Casimir inequalities for the spin-½ Heisenberg comb with two-spin teeth

Each cell n ∈ ℤ has spins aₙ, bₙ and cₙ of length ½ (ħ = 1), and

H = Σₙ [aₙ·aₙ₊₁ + aₙ·bₙ + bₙ·cₙ].

Bound the ground-state energy per cell, e, in exact rationals by adding angular momenta.

Bounds and percentage ranges are rounded outwards (lower ends down, upper ends up). The gap and percentages come from the printed bounds.

Averaged over n, let x = ⟨aₙ·aₙ₊₁⟩, y = ⟨aₙ·bₙ⟩ and z = ⟨bₙ·cₙ⟩, so that e = x + y + z. A block here is two groups of spins, with one coupling inside each and one between them. The pairs in a group of total length A add up to [A(A + 1) − Σs(s + 1)]/2, and groups of lengths A ≥ B have a scalar product in [−B(A + 1), AB]. A block's lowest level is a linear inequality on the means, and a linear program combines these.

Single bonds give x ≥ −3/4, y ≥ −3/4 and z ≥ −3/4, so e ≥ −3/4 − 3/4 − 3/4 = −9/4 = −2.25.

Blocks of three spins:
- a₂·(a₁ + a₃) ≥ −½×(1 + 1), so x ≥ −1/2 (the last optimum had −3/4).
- b₁·(a₁ + c₁) ≥ −½×(1 + 1), so y + z ≥ −1 (was −3/2).
Then e = x + (y + z) ≥ −1/2 − 1 = −3/2 = −1.5. An optimal point is x = −1/2, y = −1/4, z = −3/4. Such blocks of four, five or six gain nothing in x, y and z alone.

All two-group blocks of up to six among seven consecutive spins (ordered a₁, b₁, c₁, a₂, …), with 15 unknowns, stay at −3/2.

From above, take products of blocks in which two groups at full length are coupled to their least total spin. The projection theorem gives the moments, and a bond between blocks has their product. Periods of 1, 2 and 3 cells were searched.
- Single spins, repeated every two cells: point a₁, c₁, b₂ up and b₁, a₂, c₂ down. Then x = −1/4, y = −1/4 and z = −1/4, so e ≤ −3/4 = −0.75.
- Pairs, repeated every two cells: couple a₁ with a₂ to a singlet, so that ⟨a₁·a₂⟩ = −3/4; likewise b₁ with c₁; likewise b₂ with c₂. Then x = (−3/4 + 0)/2 = −3/8, y = 0 and z = −3/4, so e ≤ −9/8 = −1.125.
- Up to five spins: nothing lower was found.

Numerically, locally translation-invariant density matrices on 11 spins certify e ≥ −1.356 (0.9 s for the best cluster tried), and a matrix-product state of bond dimension 32 certifies e ≤ −1.314 (1 s). The gap between the rational bounds −3/2 and −9/8 is 0.375, about 29% of |e| ≈ 1.314. By the numerical bounds, the rational lower bound's own error is 38 to 50% of that gap.

The matrix-product state has x = −0.382, y = −0.269 and z = −0.664 (uncertified). Its excess over −3/2 is the sum of each inequality's slack times its multiplier:

inequality | slack | multiplier | product
x ≥ −1/2 | 0.118 | 1 | 0.118
y + z ≥ −1 | 0.067 | 1 | 0.067

These products, from the rounded means, add up to 0.185.

With coupling J on the z bonds, e = x + y + Jz. Other blocks then matter too:
- a₁·(b₁ + a₂) ≥ −½×(1 + 1), so x + y ≥ −1.
- a₂·(a₁ + b₂ + a₃) ≥ −½×(3/2 + 1), so 2x + y ≥ −5/4.

J | optimal x, y, z | e ≥
0 to 1/2 | −1/4, −3/4, −1/4 | −1 − (1/4)J
1/2 to 4 | −1/2, −1/4, −3/4 | −3/4 − (3/4)J